Bounds from concavity in the periodic Anderson model on the square lattice at n = 3/2

Spin-½ electrons move on an infinite two-dimensional lattice. Each site i also has a second orbital, labelled i′. The bond vectors, in the lattice basis, are (1,0), (0,1). Each site has four bonds.

  H = −Σ_bonds t T_ij + Σ_sites [U₂ d_i′ + ε′ n_i′ − v T_ii′],

with T_ij = Σ_σ (c†_iσ c_jσ + h.c.), n_i = n_i↑ + n_i↓ and d_i = n_i↑ n_i↓. Here t = 1, U₂ = 6, ε′ = −3 and v = 1.5. There are n = 3/2 electrons per site, and e is the ground-state energy per site. What do energy bounds at other values of v prove about w = ⟨∂H/∂v⟩ per site, in any ground state at v = 1.5?

Bounds on e and w are rounded outwards (lower ones down, upper ones up), and a tiny safety margin can shift even round values. Gaps come from the printed numbers.

Here w = −⟨T_ii′⟩, averaged over equivalent terms. The ground state at v = 1.5 is a trial state at any other v, so e(v) ≤ e(1.5) + (v − 1.5)w. A lower bound at a larger v therefore limits w from below, and one at a smaller v from above.

Lower bounds come from Anderson's argument. In a symmetry-averaged state equivalent terms have equal means, so one cell of H − μ Σ (n_i + n_i′) has the same mean as any cluster operator h with the same total coefficient for each type of term. That mean is at least the lowest level of h over all particle numbers. The coefficients are optimized on the sites 00 01, and then on 00 01 02 11, there with T_ij and S_i·S_j allowed on further pairs (S_i the spin at i), in 11 s a point. Sites are named by position, so 10 is the site at (1,0). Upper bounds are from mean-field states or strips in matrix-product states of bond dimension up to 64. The gap between the two is given relative to the energy that the upper bound gains over uncorrelated sites, filled at random so as to minimize just the on-site terms.

At v = 1.5, with sites numbered from 1 as listed, the coefficients on two sites, at μ = −1.82, round to
  h = −1.5(T_11′ + T_22′)/2 − 2 T_12 + 6(d_1′ + d_2′)/2 − 1.18(n_1′ + n_2′)/2 + 1.82(n_1 + n_2)/2.
With 0, 1, 2, … electrons the lowest levels are about 0.00, −1.63, −3.19, −3.751, −3.749, −1.93, 0.45, 3.83, 7.28. The proved minimum gives e ≥ −3.7509 − 1.82 × 1.5 ≥ −6.481.

At v = 3, the coefficients on two sites, at μ = −3.46, round to
  h = −3(T_11′ + T_22′)/2 − 2 T_12 + 6(d_1′ + d_2′)/2 + 0.46(n_1′ + n_2′)/2 + 3.46(n_1 + n_2)/2.
The levels are about 0.00, −1.54, −2.943, −2.943, −2.09, 0.52, 3.98, 8.84, 13.84. The proved minimum gives e ≥ −2.9430 − 3.46 × 1.5 = −8.133.

The table's other lower bounds, including all those on 4 sites, come from separate certificates that are not shown. Unless stated otherwise, what follows uses the better lower bound in each row.
v | lower bound, 2 sites | lower bound, 4 sites | upper bound | uncorrelated sites | gap
0 | −5.501 | −5.001 | – | – | –
0.375 | −5.606 | −5.031 | – | – | –
0.75 | −5.842 | −5.129 | −4.465 | −3.399 | 62%
1.125 | −6.140 | −5.303 | – | – | –
1.5 | −6.481 | −5.562 | −4.952 | −4.238 | 85%
2.25 | −7.259 | −6.308 | – | – | –
3 | −8.133 | −7.229 | −6.809 | −6.269 | 78%
4.5 | −10.062 | −9.335 | – | – | –
6 | −12.125 | −11.546 | – | – | –

The chords from v = 1.5 are:
  to 0: w ≤ (−4.952 + 5.001)/1.5 ≤ 0.033
  to 0.375: w ≤ (−4.952 + 5.031)/1.125 ≤ 0.071
  to 0.75: w ≤ (−4.952 + 5.129)/0.75 ≤ 0.236
  to 1.125: w ≤ (−4.952 + 5.303)/0.375 ≤ 0.936
  to 2.25: w ≥ (−6.308 + 4.952)/0.75 ≥ −1.808
  to 3: w ≥ (−7.229 + 4.952)/1.5 ≥ −1.518
  to 4.5: w ≥ (−9.335 + 4.952)/3 ≥ −1.461
  to 6: w ≥ (−11.546 + 4.952)/4.5 ≥ −1.466
So −1.461 ≤ w ≤ 0.033, from v = 4.5 and 0. The trial state has −0.881 (uncertified). With two sites the range is −1.594 to 0.366. The short chord to 2.25 is not the best, and over so small a step the gap 0.61 amounts to 0.81 in w.

At v = 0.75 the best chords go to 3 and 0: w ≥ (−7.229 + 4.465)/2.25 ≥ −1.229 and w ≤ (−4.465 + 5.001)/0.75 ≤ 0.715, against −0.414 in the trial state.
At v = 3 the best chords go to 6 and 1.5: w ≥ (−11.546 + 6.809)/3 ≥ −1.579 and w ≤ (−6.809 + 5.562)/1.5 ≤ −0.831, against −1.391 in the trial state.
These two ranges overlap, so they do not prove that w changes at all. Concavity also fills in the table: e(1.875) is at least the average of −5.562 and −6.308, so at least −5.935, and at most −4.952 + 0.375 × (0.033) ≤ −4.939.